The second S° level of four bosons on a centre of charge 4, by projecting the repulsion

Four identical spinless bosons of unit mass and charge −1 move around a fixed charge Z = 4. In the continuum and in atomic units, H = Σᵢ(pᵢ²/2 − 4/rᵢ) + Σᵢ<ⱼ 1/rᵢⱼ. The sector S° has L = 0 and odd parity, with multiplets at E₁ ≤ E₂ ≤ …. Enclose E₂.

Bounds and ranges are rounded outwards (lower ends down, upper ends up), with the blocks' levels rounded down. The shares kept and each step's gap come from the printed numbers.

Without repulsion the orbitals lie at −8/n², and S° begins with 1s2p3p4p and 1s2p3d4d at −11.389; 1s2p3p5p and 1s2p3d5d at −11.209. So E₂ ≥ −11.389. As Z → ∞ the second level becomes 93.3% 1s2p3d4d and 6.7% 1s2p3p4p. The hydrogenic Slater integrals of 1s2p3d4d, in units of Z, are F⁰ = 59/243, G¹ = 112/2187 for 1s2p; F⁰ = 1819/16384, G² = 81/65536 for 1s3d; F⁰ = 121973/1953125, G² = 32192/48828125 for 1s4d; F⁰ = 207677/1953125, F² = 14502/390625, G¹ = 0.03737, G³ = 0.02180 for 2p3d; F⁰ = 14233/236196, F² = 773/59049, G¹ = 19120/1594323, G³ = 3920/531441 for 2p4d; F⁰ = 0.05330, F² = 0.01800, F⁴ = 0.009452, G⁰ = 0.005230, G² = 0.007196, G⁴ = 0.005864 for 3d4d.

For a projector P on pair functions, Cauchy–Schwarz gives 1/r₁₂ ≥ P(P r₁₂ P)⁻¹P (Bazley). With a single function this replaces ⟨1/r₁₂⟩ by 1/⟨r₁₂⟩. At Z = 4 the six pairs of 1s2p3d4d S° are:
pair | number | ⟨1/r₁₂⟩ | ⟨r₁₂⟩ | share kept
1s2p P° | 1 | F⁰ + G¹/3 = 1.039 | 1.277 | 75%
1s3d D | 1 | F⁰ + G²/5 = 0.4451 | 2.653 | 85%
1s4d D | 1 | F⁰ + G²/5 = 0.2503 | 5.265 | 76%
2p3d D° | 1 | F⁰ − F²/5 − G¹/5 + 3G³/35 = 0.3732 | 3.038 | 88%
2p4d D° | 1 | F⁰ − F²/5 − G¹/5 + 3G³/35 = 0.2235 | 5.448 | 82%
3d4d Pᵉ | 1 | F⁰ + F²/7 − 4F⁴/21 − G⁰ − G²/7 + 4G⁴/21 = 0.1957 | 5.909 | 86%
Summed over pairs, that keeps 2.03 of a repulsion of 2.53. With 1s2p3p4p mixed in, the first-order repulsion is 0.63354Z = 2.53.

Let P cover all pairs from 1s, 2p–4p, 3d–4d, so that a boson outside this set feels no repulsion. Lower all omitted orbitals of each l to the first of them, written for instance ≥4f (Fox). This comparison Hamiltonian splits into blocks. The inner block, with all four in the set, has 26 states, starting at −9.385 and −9.294. The others have infinitely degenerate levels. Here are the lowest few, one for each symmetry of the core, which is named by its largest component:
1s2p P° + ≥4f, ≥4f: −9.190 − 8/16 − 8/16 ≥ −10.190
1s2p3p Pᵉ + ≥5p: −9.479 − 8/25 ≥ −9.799
1s2p3d D° + ≥5d: −9.439 − 8/25 ≥ −9.759
1s + ≥4f, ≥4f, ≥4f: −8.000 − 8/16 − 8/16 − 8/16 ≥ −9.500
The first undercuts −9.294, so E₂ ≥ −10.190.

Next we add hydrogenic shells or compact orbitals r^(l+j) exp(−3.2r), j = 0, 1, …, whose one-boson levels are also replaced by lower bounds. Compact (1,1) means one s and one p in all. At each step E₂ lies above the lesser of the two block columns, and below full CI in the same orbitals, all verified in interval arithmetic. Gaps are relative to 1.973, the best CI energy's rise above −11.389, and times leave out the integrals and the other moves.
step | added | states | inner block's second level | lowest other block | CI | gap | seconds | other moves tried, and their gaps
1 | 1s, 2p–4p, 3d–4d | 26 | −9.294 | P° + ≥4f, ≥4f at −10.190 | −8.949 | 63% | 0.2 | –
2 | 5p–6p, 5d–6d, 4f–5f, 5g | 1014 | −9.477 | Pᵉ + ≥7p at −9.637 | −9.370 | 14% | 0.7 | –
3 | 7p–8p, 7d, 6f, 6g, 6h | 5002 | −9.504 | Pᵉ + ≥9p at −9.571 | −9.388 | 9.3% | 1.2 | –
4 | compact (1,1) | 6174 | −9.467 | Pᵉ + ≥9p at −9.534 | −9.408 | 6.4% | 2.1 | 9p–10p, 8d: 7.5%
5 | 9p–10p, 8d | 10630 | −9.467 | Pᵉ + ≥11p at −9.501 | −9.409 | 4.7% | 5.2 | –
6 | compact (2,2,1) | 15629 | −9.435 | D° + ≥9d at −9.473 | −9.415 | 2.9% | 7.8 | 11p–12p, 9d: 3.6%
7 | 11p–12p, 9d–10d, 7f, 7g, 7h | 43940 | −9.435 | P° + ≥7i, ≥7i at −9.452 | −9.415 | 1.9% | 27 | –
8 | compact (3,3,2,1) | 66716 | −9.429 | P° + ≥7i, ≥7i at −9.448 | −9.416 | 1.6% | 36 | –
Step 2 moves the limiting block's ≥4f to ≥6f for two bosons, worth 8(1/16 − 1/36 + 1/16 − 1/36) = 0.556, and the bound, now set by Pᵉ + ≥7p, gains 0.553. Step 3 moves the limiting block's ≥7p to ≥9p, worth 8(1/49 − 1/81) = 0.0645, and the bound, now set by Pᵉ + ≥9p, gains 0.066. The block P° + ≥7i, ≥7i still limits the last step. Further shells weren't added, within the limits set on the ladder. Thus −9.448 ≤ E₂ ≤ −9.416, from step 8.

These diagnostics are uncertified, and use unrounded values. The last CI state's repulsion of 1.35 comes mainly from the pair symmetries below. The fourth column is the share that the projection misses in each step's own CI state. The last is how far the second inner level, whichever state that then is, falls if this symmetry's repulsion is dropped.
symmetry | pairs | repulsion | missed at steps 1–8 | fall
P° | 2.93 | 1.04 | 21%, 9.3%, 8.2%, 3.4%, 3.4%, 1.5%, 1.5%, 1.0% | 1.26
Pᵉ | 2.93 | 0.292 | 9.2%, 1.4%, 0.50%, 0.42%, 0.35%, 0.19%, 0.17%, 0.070% | 0.371
D | 0.07 | 0.0123 | 14%, 1.0%, 1.1%, 1.1%, 1.1%, 0.32%, 0.31%, 0.075% | 0.362
D° | 0.07 | 0.0105 | 8.8%, 0.59%, 0.47%, 0.44%, 0.45%, 0.36%, 0.32%, 0.19% | 0.283
In all 0.011 is missed, 98% of it in P° pairs, against a last gap of 0.032 that includes a drop of 0.019 to the block P° + ≥7i, ≥7i. Traces aside, the CI state (in brackets, the inner block's) has 1.000 (1.000) s, 2.934 (2.941) p and 0.066 (0.059) d bosons, and in unscreened orbitals it includes 25% (26%) 1s2p3p7p, 20% (20%) 1s2p4p7p, 12% (12%) 1s2p3p8p and 9.9% (9.5%) 1s2p4p8p. At Z = 4 these occupations aren't those of 1s2p3d4d, the leading configuration at large Z.

Only a core of unnatural parity couples with a free boson to S°. The S° continuum starts at the lowest Pᵉ level of three bosons, which a separate calculation puts in [−9.386, −9.385]. So E₂ is bound by 0.030 to 0.063. Step 8's other eigenvalues put E₁ in [−9.458, −9.444]. With the inner block's next level in place of its second, the best step gives only E₃ ≥ −9.448, which proves no gap above E₂.

Beyond first order, Δ = E₂ + (205/288)Z² − 0.63354Z lies in [−0.594, −0.561]. Projection and CI at other charges give:
Z = 6 (1s, 2p–8p, 3d–7d, 4f–5f, 5g + 25 compact): E₂ in [−22.381, −22.368], Δ in [−0.558, −0.544]
Z = 10 (1s, 2p–5p, 3d–5d, 4f–5f + 25 compact): E₂ in [−65.421, −65.389], Δ in [−0.576, −0.543]